A particle in a polyiamond of 46 triangles

·· ▲A ▼B ▲C ▼D ▲E ▼F ·· ·· ··
·· ▼G ▲H ▼I ▲J ▼K ▲L ▼M ▲N ··
·· ▲O ▼P ▲Q ▼R ▲S ▼T ▲U ▼V ··
▲W ▼X ▲Y ▼Z ▲a ▼b ▲c ▼d ▲e ▼f
·· ▲g ▼h ▲i ▼j ▲k ▼l ▲m ▼n ··
·· ·· ▲o ▼p ▲q ▼r ▲s ▼t ·· ··

These equilateral triangles of side 1 are joined along their common edges. Bound the lowest eigenvalue λ₁ of the continuum −∇² with hard walls. Is the uncorrected Crouzeix–Raviart level a lower bound?

Bounds are rounded outwards (lower ones down, upper ones up), and the tabulated levels μ are rounded down. Gaps and percentages come from the printed numbers.

The area is 23√3/2, so Faber–Krahn gives λ₁ ≥ 0.9121. Along the three lattice directions, chord lengths ℓ are at most (6, 5, 5) in Z, a, b and c; (5, 5, 5) in d; (6, 5, 4) in J, Q, R, S, j, k and l. Each chord costs at least π²/ℓ², |∇ψ|² is 2/3 of the three squared derivatives' sum, and no triangle, listed or not, has a smaller Σ1/ℓ² than the first, so λ₁ ≥ (2π²/3)(1/36 + 1/25 + 1/25) ≥ 0.7091.

Crouzeix–Raviart functions are linear on each triangle and match only at edge midpoints. Their lowest level μ obeys μu = 16u − 4s, where s sums u over the other edges of an edge's two triangles. By Collatz–Wielandt, the largest s/u for any positive u on the 58 inner edges bounds μ from below:

edge | u | s | s/u ≤
AB | 8 | 10 + 19 = 29 | 3.625
AG | 10 | 8 + 28 = 36 | 3.600
BC | 19 | 8 + 21 + 39 = 68 | 3.579
CD | 21 | 19 + 39 + 21 = 79 | 3.762
CI | 39 | 19 + 21 + 47 + 60 = 147 | 3.770
DE | 21 | 21 + 17 + 40 = 78 | 3.715
EF | 17 | 21 + 40 = 61 | 3.589
EK | 40 | 21 + 17 + 61 + 52 = 151 | 3.775
GH | 28 | 10 + 47 + 48 = 105 | 3.750
HI | 47 | 39 + 28 + 48 + 60 = 175 | 3.724
HP | 48 | 28 + 47 + 38 + 67 = 180 | 3.750
IJ | 60 | 39 + 47 + 61 + 78 = 225 | 3.750
JK | 61 | 40 + 60 + 78 + 52 = 230 | 3.771
JR | 78 | 60 + 61 + 84 + 89 = 294 | 3.770
KL | 52 | 40 + 61 + 34 + 61 = 196 | 3.770
LM | 34 | 52 + 61 + 13 = 126 | 3.706
LT | 61 | 52 + 34 + 81 + 62 = 229 | 3.755
MN | 13 | 34 + 13 = 47 | 3.616
NV | 13 | 13 + 35 = 48 | 3.693
OP | 38 | 48 + 27 + 67 = 142 | 3.737
OX | 27 | 38 + 19 + 44 = 101 | 3.741
PQ | 67 | 48 + 38 + 84 + 82 = 252 | 3.762
QR | 84 | 78 + 67 + 82 + 89 = 316 | 3.762
QZ | 82 | 67 + 84 + 70 + 87 = 308 | 3.757
RS | 89 | 78 + 84 + 81 + 93 = 336 | 3.776
ST | 81 | 61 + 89 + 93 + 62 = 305 | 3.766
Sb | 93 | 89 + 81 + 93 + 87 = 350 | 3.764
TU | 62 | 61 + 81 + 35 + 56 = 233 | 3.759
UV | 35 | 13 + 62 + 56 = 131 | 3.743
Ud | 56 | 62 + 35 + 69 + 45 = 211 | 3.768
WX | 19 | 27 + 44 = 71 | 3.737
XY | 44 | 27 + 19 + 70 + 50 = 166 | 3.773
YZ | 70 | 82 + 44 + 50 + 87 = 263 | 3.758
Yh | 50 | 44 + 70 + 26 + 48 = 188 | 3.760
Za | 87 | 82 + 70 + 93 + 83 = 328 | 3.771
ab | 93 | 93 + 87 + 83 + 87 = 350 | 3.764
aj | 83 | 87 + 93 + 64 + 69 = 313 | 3.772
bc | 87 | 93 + 93 + 69 + 71 = 326 | 3.748
cd | 69 | 56 + 87 + 71 + 45 = 259 | 3.754
cl | 71 | 87 + 69 + 63 + 49 = 268 | 3.775
de | 45 | 56 + 69 + 19 + 24 = 168 | 3.734
ef | 19 | 45 + 24 = 69 | 3.632
en | 24 | 45 + 19 + 26 = 90 | 3.750
gh | 26 | 50 + 48 = 98 | 3.770
hi | 48 | 50 + 26 + 64 + 40 = 180 | 3.750
ij | 64 | 83 + 48 + 40 + 69 = 240 | 3.750
ip | 40 | 48 + 64 + 17 + 22 = 151 | 3.775
jk | 69 | 83 + 64 + 63 + 48 = 258 | 3.740
kl | 63 | 71 + 69 + 48 + 49 = 237 | 3.762
kr | 48 | 69 + 63 + 25 + 23 = 180 | 3.750
lm | 49 | 71 + 63 + 26 + 24 = 184 | 3.756
mn | 26 | 24 + 49 + 24 = 97 | 3.731
mt | 24 | 49 + 26 + 13 = 88 | 3.667
op | 17 | 40 + 22 = 62 | 3.648
pq | 22 | 40 + 17 + 25 = 82 | 3.728
qr | 25 | 48 + 22 + 23 = 93 | 3.720
rs | 23 | 48 + 25 + 13 = 86 | 3.740
st | 13 | 24 + 23 = 47 | 3.616

So μ ≥ 16 − 4×336/89 = 80/89, from RS. Liu's bound 1/λ₁ ≤ 1/μ + (0.1893h)² allows for what such functions miss on triangles of side h. With h = 1 it gives λ₁ ≥ 0.8708. From above, take a continuous piecewise linear ψ with these values on the lattice with h = 1/2, where dots lie on the wall:

         ·   ·   ·   ·   ·   ·   ·
       ·   2   3   4   4   2   ·
     ·   2   5   7   8   6   ·   ·   ·
       ·   4   9  12  12   9   6   3   ·
         ·   9  14  16  15  12   7   3   ·
       ·   7  13  18  19  17  12   6   ·
     ·   5  11  17  20  20  16  10   ·   ·   ·
   ·   2   7  14  18  20  18  14   7   2   ·
 ·   ·   ·   8  14  17  18  15  10   4   ·
       ·   3   8  12  14  13  10   5   ·
     ·   ·   ·   6   9  10   8   5   ·
           ·   2   4   5   5   3   ·
         ·   ·   ·   ·   ·   ·   ·

With Σψ² = 8513 and Σψψ′ = 23734 over neighbouring pairs, λ₁ ≤ 32(25539 − 23734)/(25539 + 23734) ≤ 1.173. On finer meshes, the same two methods give:

h | edges | μ | lower | upper | gap/upper | time
1/2 | 254 | 1.0439 | 1.034 | 1.164 | 11% | 8 ms
1/4 | 1060 | 1.0744 | 1.0718 | 1.1212 | 4.4% | 20 ms
1/8 | 4328 | 1.0870 | 1.0863 | 1.1060 | 1.8% | 60 ms
1/16 | 17488 | 1.092237 | 1.09207 | 1.10008 | 0.73% | 0.8 s (also bounding λ₂ to λ₅)

Given λ₂ ≥ 2.35 from the last mesh, Lehmann–Goerisch with 3121 quartic functions narrows this to 1.096034 ≤ λ₁ ≤ 1.096069.

At h = 1, μ ≈ 0.9704. With λ₁ ≈ 1.09605, and from h = 1 to 1/16, μ/λ₁ − 1 is −11%, −4.8%, −2.0%, −0.83% and −0.35%. So μ isn't seen to exceed λ₁ on these meshes, though only Liu's term guarantees a bound. That term accounts for 16% of the slack at h = 1/2 and 4.2% at 1/16.